The lowest energy per electron in the attractive Hubbard model on the sawtooth chain

Spin-½ electrons move on an infinite one-dimensional lattice with sites A and B in each cell. Each cell's bonds, with the far end's cell offset in brackets, are of two types:
  α (base): A–A(1)
  β (teeth): A–B, B–A(1)
Coordination numbers are 4 for A, and 2 for B.

  H = −Σ_bonds t T_ij + Σ_sites U d_i,

with T_ij = Σ_σ (c†_iσ c_jσ + h.c.), n_i = n_i↑ + n_i↓ and d_i = n_i↑ n_i↓. Here t = 1 and U = −1. What is the least x = x_c for which H + xN ≥ 0 at every electron number N? Then −x_c is the infimum of the energy per electron.

Bounds are rounded outwards (lower ones down, upper ones up), and Lanczos's values of Δ up. Percentages come from the printed bounds.

A lower bound on x_c. A pair of energy Δ shows that x_c ≥ −Δ/2. At wave number k the one-electron levels solve ε² + (2 cos k)ε − 2 − 2 cos k = 0. Apply 2 c†_A↑ c†_A↓ + c†_B↑ c†_B↓, summed over the cells R with phase exp(ikR) at k = 0, to the empty lattice. Lanczos's recursion from this state has the diagonal elements −1, −33/17, ≈−1.6252, ≈−0.72858, ≈−1.2161 and squared couplings 13.6, 8733/1445, ≈6.2425, ≈8.9747. Numbers marked ≈ are rounded from exact fractions, which the later steps use. Two vectors give Δ = −25/17 − √(64/289 + 13.6) ≤ −5.1883, and further ones −6.0229, −6.2553 and −6.3807.
A larger basis has every configuration, up to translation, that H reaches in a few steps from a pair within one site. With 96 of them, the lowest Δ is about −6.518 at k = 0, −6.391 at π/6, −6.020 at π/3, −5.435 at π/2, −4.693 at 2π/3, −3.891 at 5π/6 and −3.412 at π. At k = 0 the proved bounds are:
steps | configurations | x_c is at least
1 | 8 | 2.6030
2 | 16 | 3.0320
3 | 24 | 3.1559
4 | 32 | 3.2052
6 | 48 | 3.2412
9 | 72 | 3.2554
12 | 96 | 3.2592
One electron at k = 0 has energy at most −3.2360, so x_c ≥ 3.236, which is no better.

An upper bound. Spread the terms of one cell of H + xN over equivalent places in a cluster operator h, or in several (I, II, …). The whole is then a positive sum of symmetric copies of these, so if the empty state is lowest in each, it is an exact ground state. The table has the least x for which this was proved, with each type of term's total shared equally and with the shares optimized. In equal sharing, each of several clusters counts once for every symmetric copy that it has per cell. Sites are named by position, so B1 is site B of cell 1.
row | sites | bonds | equal weights | optimized | excess over 3.2592 | seconds
(a) | A0 B0; A0 A1 | 1β; 1α | 4.258 | 3.461 | 6.2% | <0.1
(b) | A0 B0 A1 | 1α 2β | 3.422 | 3.422 | 5.0% | <0.1
(c) | A0 B0 A1 B1 | 1α 3β | 3.512 | 3.399 | 4.3% | <0.1
(d) | A0 B0 A1 B1 A2 | 2α 4β | 3.553 | 3.358 | 3.0% | <0.1
(e) | A0 B0 A1 B1 A2 B2 | 2α 5β | 3.581 | 3.348 | 2.7% | 0.4
(f) | A0 B0 A1 B1 A2 B2 A3 | 3α 6β | 3.568 | 3.328 | 2.1% | 0.8

Row (a), with sites numbered from 1 as listed, has bonds β 12 in I and α 12 in II. At x = 3.47, take
  h on I = −2 T_12 + 0.138 d_1 − d_2 + 1.161 n_1 + 3.47 n_2.
  h on II = −T_12 − 1.138(d_1 + d_2)/2 + 2.309(n_1 + n_2)/2.
With 1, 2, … electrons the lowest levels are all positive: about 0.006, 0.01, 4.43, 8.40 on I; 0.15, 0.004, 1.89, 3.48 on II. So x_c ≤ 3.47. The table's 3.461 has a separate certificate, not shown, with less rounded coefficients.

Row (b) has bonds α 13, β 12 23. At x = 3.43, take
  h = −T_13 − 2(T_12 + T_23)/2 − (d_1 + d_3)/2 − d_2 + 3.43(n_1 + n_3)/2 + 3.43 n_2.
The levels are all positive: about 0.11, 0.009, 2.52, 4.77, 8.60, 11.72. So x_c ≤ 3.43. The table's 3.422 has a separate certificate.

Row (c) has bonds α 13, β 12 23 34. At x = 3.4, take
  h = −T_13 − 0.182 T_12 − 0.996 T_23 − 0.822 T_34 − 0.201 d_1 − 0.799 d_3 − 0.629 d_2 − 0.371 d_4 + 1.107 n_1 + 2.293 n_3 + 2.023 n_2 + 1.377 n_4.
The levels are all positive: about 0.08, 0.001, 1.22, 2.24, 3.99, 5.47, 8.70, 11.60. So x_c ≤ 3.4. The table's 3.399 has a separate certificate.

Row (d) has bonds α 13 35, β 12 23 34 45. At x = 3.36, take
  h = −(T_13 + T_35)/2 − 0.391(T_12 + T_45)/2 − 1.609(T_23 + T_34)/2 − 0.257(d_1 + d_5)/2 − 0.743 d_3 − (d_2 + d_4)/2 + 1.226(n_1 + n_5)/2 + 2.134 n_3 + 3.36(n_2 + n_4)/2.
The levels are all positive: about 0.04, 0.002, 0.54, 1.03, 2.17, 3.23, 4.78, 6.10, 8.93, 11.44. So x_c ≤ 3.36. The table's 3.358 has a separate certificate.

Row (f) is best, and equal weights reach only 3.422. Result: 3.2592 ≤ x_c ≤ 3.328. So no larger complex can lie more than 0.0688 per electron below the best of the trial states. The upper bound comes from row (f), by a separate certificate that is not shown.